A random-field ferromagnet on the triangular lattice, repeating every 9 sites

The infinite triangular lattice consists of the integer points (x, y), with metric R² = x² + xy + y². Spins σ = ±1 have H = −Σ J σσ′ − Σ η σ, with bonds on the pairs at R² = 1. The couplings have periods (3,0) and (0,3). Counting x from 0 along each row, the rows y = 0 to 2 of a cell are abc, def, ghi. Two letters name a bond, which may cross into the next cell. Unless listed, J = 1 and η = 0.

Sample 1: η = −1 on f; η = −2 on a, g; η = −3 on e; η = −5 on c; η = 6 on b.
Sample 2: η = 4 on h; η = −5 on b; η = 5 on g, i.
Sample 3: η = −2 on g; η = −3 on a, d; η = 3 on b; η = −4 on c; η = 6 on i.
Sample 4: η = −1 on d; η = −4 on a, f; η = 4 on b; η = −5 on e, h; η = 5 on c; η = 6 on g.

Bound each sample's ground-state energy per cell, E₀, over all configurations of the infinite lattice.

Per cell, E = −S + 2W, where S is the sum of the strengths |J| and |η|, and W is that sum over the broken (positive) terms. A path of bonds between opposite fields, written [a…b], must break a bond or an end's field. If such paths are weighted so that those through each term add to at most its strength, their total weight is at most W. Those tried here repeat no letter and have at most 6 terms.

Sample 1 has S = 46. Its shortest candidates have 3 terms ([ab], [bc], [be]), and the best weights give W ≥ 3. Breaking ab, bc, be in every cell would pay for these, but gives [adb] no break. Allowing up to 4 terms (24 candidates) gives 6.
The certificate puts weight 1 on [ab], [be], [bc], [adb], [bhg], [bif]. So E₀ ≥ −46 + 2·6 = −34.
Setting σ = −1 on the whole cell breaks b (a single letter is a field), so W = 6 and E₀ = −34. The shortest paths proved 50% of W. A ground state can break terms with spare strength only at zero density, and here these are ac, af, ag, ah, ce, cf, cg, ci, de, df, dg, di, ef, eg, eh, fh, gi, hi, c, e, g.

Sample 2 has S = 46. Its shortest candidates have 3 terms ([bh], [bi]), and the best weights give W ≥ 2. Breaking bh, bi in every cell would pay for these, but gives [beh] no break. Allowing up to 4 terms (14 candidates) gives 5.
The certificate puts weight 1 on [bh], [bi], [beg], [bdi], [bci]. So E₀ ≥ −46 + 2·5 = −36.
Setting σ = +1 on the whole cell breaks b, so W = 5 and E₀ = −36. The shortest paths proved 40% of W. Strength is spare on ab, ac, ad, af, ag, ah, ce, cf, cg, de, df, dg, ef, eh, fh, fi, gh, gi, hi, g, h, i.

Sample 3 has S = 48. Its shortest candidates have 3 terms ([ab], [bc], [bd], [ci], [di], [gi]), and the best weights give W ≥ 6. Breaking ab, bc, bd, ci, di, gi in every cell would pay for these, but gives [ahb] no break. Allowing up to 4 terms (36 candidates) gives 9.
The certificate puts weight 1 on [bd], [bc], [ci], [di], [gi], [ahi], [abi], [beg], [dfi]. So E₀ ≥ −48 + 2·9 = −30.
Setting σ = −1 on the whole cell breaks b, i, so W = 9 and E₀ = −30. The shortest paths proved 67% of W. Strength is spare on ac, ad, af, ag, bh, ce, cf, cg, de, dg, ef, eh, fh, gh, a, c.

Sample 4 has S = 61. Its shortest candidates have 3 terms ([ab], [ac], [ag], [bd], [be], [bh], [ce], [cf], [dg], [eg], [gh]), and the best weights give W ≥ 10. Breaking ab, ac, ag, be, bh, ce, cf, eg, gh, d in every cell would pay for these, but gives [adg] no break. Allowing up to 4 terms (68 candidates) gives 14.
The certificate puts weight 1 on [ag], [ac], [be], [bh], [cf], [ce], [eg], [gh], [adb], [abc], [bih], [cid], [fig], [fdg]. So E₀ ≥ −61 + 2·14 = −33.
Setting σ = +1 only on c, g breaks ac, ag, bc, ce, cf, ci, dg, eg, gh, gi, b, so W = 14 and E₀ = −33. The shortest paths proved 71% of W. Strength is spare on af, ah, cg, de, ef, eh, fh, e, f, g, h.

All this took 0.09 s.